Spin conditions in density-matrix bounds: H₃SiSiH₂ with Si2–H4 at 2.2 Å, (5e, 5o)

The model geometry is Cs, with these bond lengths in Å: Si1–Si2 2.33; Si1–H1, Si1–H2 1.49; Si2–H3 1.49; Si2–H4, Si2–H5 1.49. Angles: H3–Si2–Si1 113°, H4–Si2–Si1 109°, H1–Si1–Si2 114°. Dihedrals: H3–Si2–Si1–H1 64°, H4–Si2–Si1–H1 −57°, H5–Si2–Si1–H1 −175°. From there Si2–H4 is set to 2.2 Å, the pieces moving rigidly. H is the Coulomb Hamiltonian of 5 electrons in the 5 natural orbitals of a doublet CASSCF/def2-SVP solution, with 14 inner orbitals kept full. This finite model is defined by its integrals in double precision, and its lower bounds say nothing about the continuum.

Orbitals (main atomic weights):
1: σ(Si2–H5); H5 1s 54%, Si2 3p 33%
2: σ(Si2–H4); H4 1s 55%, Si2 3p 37%
3: on Si1; Si1 3p 82%, Si1 3s 12%
4: σ*(Si2–H4); H4 1s 45%, Si2 3p 38%
5: σ*(Si2–H5); H5 1s 42%, Si2 3p 37%

The determinant Φ with occupations |22100⟩ and unpaired spins up lies at −580.4623 hartree. E is H's lowest doublet eigenvalue, in millihartree (mEh) from there, and −E will be called the correlation energy. How much does each way of imposing the spin tighten the lower bound, and can the bounds order the doublet and the quartet of this H?

Energy bounds are rounded outwards (lower ones down, upper ones up). The gaps and percentages that follow come from the printed numbers, and are rounded up where marked ≤.

⟨H⟩ is linear in the one- and two-electron density matrices (the moments), so its minimum under conditions that every state obeys is a lower bound, here certified in interval arithmetic. The minimizing moments are called the optimum. With annihilators a, occupations n = a†a and their total N, ⟨B†B⟩ ≥ 0 for any linear combination B of monomials aa (D), a†a† (Q) or a†a (G). For aaa (T1) or a†aa (T2), the three-electron terms cancel in ⟨B†B + BB†⟩ ≥ 0. T2′ is ⟨B†B + CC†⟩ ≥ 0, where C is of type a†aa and B adds single annihilators to it.

Full CI (75 doublet functions) gives a state Ψ with the leading weights |22100⟩ 0.938, |20120⟩ 0.051, |02102⟩ 0.0083, |02111⟩ 0.00089, |00122⟩ 0.00048, |11102⟩ 0.00034 and occupations 1.980, 1.896, 1.000, 0.105, 0.019. Ψ proves E ≤ −46.616 and is numerically exact, so a lower bound's gap to that is its own slack. The lowest quartet (led by |21110⟩ 0.989, |01112⟩ 0.0088) is at most 112.120 and the lowest sextet (led by |11111⟩ 1.00) is at most 652.7.

With only ⟨X(N − 5)⟩ = 0, for X = 1 or a†a, every spin is admitted. ⟨X(S_z − 1/2)⟩ = 0 admits every S ≥ 1/2. ⟨S²⟩ = 3/4 can also be put on spin-averaged moments. One can also fix ⟨S²⟩ together with any S_z of the doublet. In the top component, S_z = 1/2, which is Ψ's and has 3 ↑ and 2 ↓ electrons, ⟨S₋S₊⟩ = 3/4 − 1/2×3/2 = 0, so ⟨XS₊⟩ = 0 as well.

Lower bounds on E, with gaps over the correlation energy:
imposed | moments | DQG | DQG+T1 | DQG+T1+T2′ | seconds | ⟨S²⟩ at DQG
no spin | 190 | −47.160 (1.2%) | −46.663 (0.10%) | −46.619 (0.0064%) | 0.05/0.07/0.3 | 0.75
S², averaged | 190 | −47.160 (1.2%) | −46.659 (0.092%) | −46.619 (0.0064%) | 0.03/0.05/0.3 | 0.75
S_z = 1/2 alone | 465 | −46.987 (0.80%) | −46.624 (0.017%) | −46.617 (≤ 0.0022%) | 0.1/0.2/1.5 | 0.75
S², S_z = 1/2, S₊ | 465 | −46.984 (0.79%) | −46.623 (0.015%) | −46.617 (≤ 0.0022%) | 0.1/0.2/1.4 | 0.75

The top component closes 32% of the averaged DQG gap.

Even in the top component, the DQG optimum violates T1, for example on orbitals 1 [σ(Si2–H5)], 2 [σ(Si2–H4)], 4 [σ*(Si2–H4)] and 5 [σ*(Si2–H5)]. Take B₁ = a₄↑a₁↓a₁↑, B₂ = a₄↑a₂↓a₂↑ and B₃ = a₅↑a₂↓a₁↑ (braces are anticommutators).
rounded mean of | Ψ | DQG
{B₁†, B₁} = n₁↑n₁↓n₄↑ + (1−n₁↑)(1−n₁↓)(1−n₄↑) = 1 − n₁↑ − n₁↓ − n₄↑ + n₁↑n₁↓ + n₁↑n₄↑ + n₁↓n₄↑ | 0.06001 | 0.06005
{B₂†, B₂} = n₂↑n₂↓n₄↑ + (1−n₂↑)(1−n₂↓)(1−n₄↑) | 0.00062 | 0.00068
{B₃†, B₃} = n₁↑n₂↓n₅↑ + (1−n₁↑)(1−n₂↓)(1−n₅↑) | 0.00025 | 0.00010
{B₁†, B₂} = [n₄↑ + (1−n₄↑)]a†₁↑a†₁↓a₂↓a₂↑ = a†₁↑a†₁↓a₂↓a₂↑ | 0.00184 | 0.00527
{B₁†, B₃} = [n₁↑ + (1−n₁↑)]a†₁↓a†₄↑a₅↑a₂↓ = a†₁↓a†₄↑a₅↑a₂↓ | 0.00160 | 0.00374
{B₂†, B₃} = [n₂↓ + (1−n₂↓)]a†₂↑a†₄↑a₅↑a₁↑ = a†₂↑a†₄↑a₅↑a₁↑ | −0.00025 | −0.00028
For B = B₁ − 4B₂ − 5B₃, the last column gives ⟨B†B + BB†⟩ = 0.06005 + 16×0.00068 + 25×0.00010 − 8×0.00527 − 10×0.00374 − 40×0.00028 = −0.01733, against 0.03546 in Ψ. Alone, this 3×3 block gives E ≥ −46.863, closing 33% of the gap.

There too, the DQG optimum violates T2, for example on orbitals 1 [σ(Si2–H5)], 2 [σ(Si2–H4)], 4 [σ*(Si2–H4)] and 5 [σ*(Si2–H5)]. Take B₁ = a†₂↓a₄↑a₁↑, B₂ = a†₁↓a₄↑a₂↑ and B₃ = a†₁↓a₅↑a₁↑.
rounded mean of | Ψ | DQG
{B₁†, B₁} = n₁↑(1−n₂↓)n₄↑ + (1−n₁↑)n₂↓(1−n₄↑) = n₂↓ − n₁↑n₂↓ + n₁↑n₄↑ − n₂↓n₄↑ | 0.05999 | 0.06000
{B₂†, B₂} = (1−n₁↓)n₂↑n₄↑ + n₁↓(1−n₂↑)(1−n₄↑) | 0.00062 | 0.00070
{B₃†, B₃} = n₁↑(1−n₁↓)n₅↑ + (1−n₁↑)n₁↓(1−n₅↑) | 0.00025 | 0.00013
{B₁†, B₂} = −[n₄↑ + (1−n₄↑)]a†₁↑a†₁↓a₂↓a₂↑ = −a†₁↑a†₁↓a₂↓a₂↑ | −0.00184 | −0.00527
{B₁†, B₃} = −[n₁↑ + (1−n₁↑)]a†₁↓a†₄↑a₅↑a₂↓ = −a†₁↓a†₄↑a₅↑a₂↓ | −0.00160 | −0.00374
{B₂†, B₃} = [(1−n₁↓) + n₁↓]a†₂↑a†₄↑a₅↑a₁↑ = a†₂↑a†₄↑a₅↑a₁↑ | −0.00025 | −0.00028
For B = B₁ + 4B₂ + 5B₃, the last column gives ⟨B†B + BB†⟩ = 0.06000 + 16×0.00070 + 25×0.00013 − 8×0.00527 − 10×0.00374 − 40×0.00028 = −0.01631, against 0.03544 in Ψ. Alone, this 3×3 block gives E ≥ −46.889, closing 26% of the gap.

With averaged moments, the DQG optimum violates T1, for example on orbitals 2 [σ(Si2–H4)] and 3 [on Si1]. For B = a₃↓a₃↑a₂↑, {B†, B} = n₂↑n₃↑n₃↓ + (1−n₂↑)(1−n₃↑)(1−n₃↓) = 1 − n₂↑ − n₃↑ − n₃↓ + n₂↑n₃↑ + n₂↑n₃↓ + n₃↑n₃↓ has the rounded mean 0.0000 in the averaged Ψ, but −0.0016 in that optimum.

The quartet is bounded with averaged moments and ⟨S²⟩ = 15/4. With the top component's bounds and the two trial energies, that encloses its height above the doublet.
conditions | quartet ≥ | at least | at most
DQG | 107.69 | 107.69 − (−46.616) = 154.306 | 112.120 − (−46.984) = 159.104
DQG+T1 | 112.053 | 112.053 − (−46.616) = 158.669 | 112.120 − (−46.623) = 158.743
DQG+T1+T2′ | 112.109 | 112.109 − (−46.616) = 158.725 | 112.120 − (−46.617) = 158.737
DQG proves that the doublet is the lower of the two in these orbitals, and the last rung pins the splitting to a width of 0.012, or 0.0076% of the trial energies' difference.